Symmetry sectors of the Hubbard model on a star with four arms

The bonds ⟨ij⟩ are 1–2, 1–3, 1–4, 1–5. N electrons hop with amplitude −t, and a doubly occupied site costs U. Enclose the lowest eigenvalue E₀, and find its symmetry, for
  (a) N = 2; t = 1; U = 6 on site 1 and −2 elsewhere
  (b) N = 2; t = 1; U = 12

Bounds are rounded outwards (lower ones down, upper ones up), and the distance from E₀ to the levels of any other sector is rounded down.

(a) Label an empty site 0 and a full one 2, and order the creation operators by site, ↑ before ↓. A symmetry relabels them, and reordering gives a sign. Take Sᶻ = 0, which every multiplet has. Split the 25 states by their signs under the site swap (2 3)(4 5), the site swap (2 4)(3 5) and ↑ ↔ ↓. In a sector, the amplitudes of a few configurations fix the rest, and each row below gives Hψ at one of them.

Sector (+ + +), on ↑↓000: one level, 0.

Sector (+ + −), on 20000, ↑↓000, 02000, 0↑↓00, 0↑0↓0, 0↑00↓: [[6, −8, 0, 0, 0, 0], [−1, 0, −1, −1, −1, −1], [0, −2, −2, 0, 0, 0], [0, −2, 0, 0, 0, 0], [0, −2, 0, 0, 0, 0], [0, −2, 0, 0, 0, 0]]. Its characteristic polynomial is x⁶ − 4x⁵ − 28x⁴ + 20x³ + 72x² = x²(x⁴ − 4x³ − 28x² + 20x + 72). At x = −3.67 − u, x⁴ − 4x³ − 28x² + 20x + 72 is u⁴ + 18.68u³ + 96.8534u² + 133.83…u + 0.605…, which has no zero for u ≥ 0, and at x = −3.66 it has the other sign, about −0.72. The factor x vanishes at 0. So the lowest root lies between −3.67 and −3.66.

Sector (+ − +), on ↑↓000, 0↑0↓0, 0↑00↓: [[0, 1, 1], [2, 0, 0], [2, 0, 0]]. Each diagonal entry, less the sizes of the rest of its row, gives the start of a Gershgorin disc: −2, −2, −2. So no level is below −2.

Sector (+ − −), on ↑↓000, 02000, 0↑↓00: [[0, −1, −1], [−2, −2, 0], [−2, 0, 0]]. Its polynomial is x³ + 2x² − 4x − 4. At x = −2.91 − u, it is −(u³ + 6.73u² + 9.7643u + 0.0659…), and at x = −2.9 it is 0.031. So the lowest root lies between −2.91 and −2.9.

Sector (− + +), on ↑↓000, 0↑↓00, 0↑00↓: [[0, 1, 1], [2, 0, 0], [2, 0, 0]]. Gershgorin's discs start at −2, −2, −2. So no level is below −2.

Sector (− + −), on ↑↓000, 02000, 0↑0↓0: [[0, −1, −1], [−2, −2, 0], [−2, 0, 0]]. Its polynomial is that of (+ − −).

Sector (− − +), on ↑↓000, 0↑↓00, 0↑0↓0: [[0, 1, 1], [2, 0, 0], [2, 0, 0]]. Gershgorin's discs start at −2, −2, −2. So no level is below −2.

Sector (− − −), on ↑↓000, 02000, 0↑00↓: [[0, −1, −1], [−2, −2, 0], [−2, 0, 0]]. Its polynomial is that of (+ − −).

So −3.67 ≤ E₀ ≤ −3.66, in sector (+ + −). Every level of the other sectors is at least 0.75 higher. Under ↑ ↔ ↓, total spin S has the sign (−1)^(N/2 − S), and only S = 0 and 1 occur. The spin is 0.

(b) Split the 25 states by their signs under the site swap (2 3)(4 5), the site swap (2 4)(3 5) and ↑ ↔ ↓.

Sector (+ + +), on ↑↓000: one level, 0.

Sector (+ + −), on 20000, ↑↓000, 02000, 0↑↓00, 0↑0↓0, 0↑00↓: [[12, −8, 0, 0, 0, 0], [−1, 0, −1, −1, −1, −1], [0, −2, 12, 0, 0, 0], [0, −2, 0, 0, 0, 0], [0, −2, 0, 0, 0, 0], [0, −2, 0, 0, 0, 0]]. Its polynomial is x⁶ − 24x⁵ + 128x⁴ + 264x³ − 864x² = x²(x − 12)(x − 2)(x² − 10x − 36). The lowest root is 5 − √61 ≈ −2.8102.

Sector (+ − +), on ↑↓000, 0↑0↓0, 0↑00↓: [[0, 1, 1], [2, 0, 0], [2, 0, 0]]. Gershgorin's discs start at −2, −2, −2. So no level is below −2.

Sector (+ − −), on ↑↓000, 02000, 0↑↓00: [[0, −1, −1], [−2, 12, 0], [−2, 0, 0]]. Gershgorin's discs start at −2, 10, −2. So no level is below −2.

Sector (− + +), on ↑↓000, 0↑↓00, 0↑00↓: [[0, 1, 1], [2, 0, 0], [2, 0, 0]]. Gershgorin's discs start at −2, −2, −2. So no level is below −2.

Sector (− + −), on ↑↓000, 02000, 0↑0↓0: [[0, −1, −1], [−2, 12, 0], [−2, 0, 0]]. Gershgorin's discs start at −2, 10, −2. So no level is below −2.

Sector (− − +), on ↑↓000, 0↑↓00, 0↑0↓0: [[0, 1, 1], [2, 0, 0], [2, 0, 0]]. Gershgorin's discs start at −2, −2, −2. So no level is below −2.

Sector (− − −), on ↑↓000, 02000, 0↑00↓: [[0, −1, −1], [−2, 12, 0], [−2, 0, 0]]. Gershgorin's discs start at −2, 10, −2. So no level is below −2.

So E₀ = 5 − √61 ≈ −2.8102, in sector (+ + −). Every level of the other sectors is at least 0.81 higher. The spin is 0.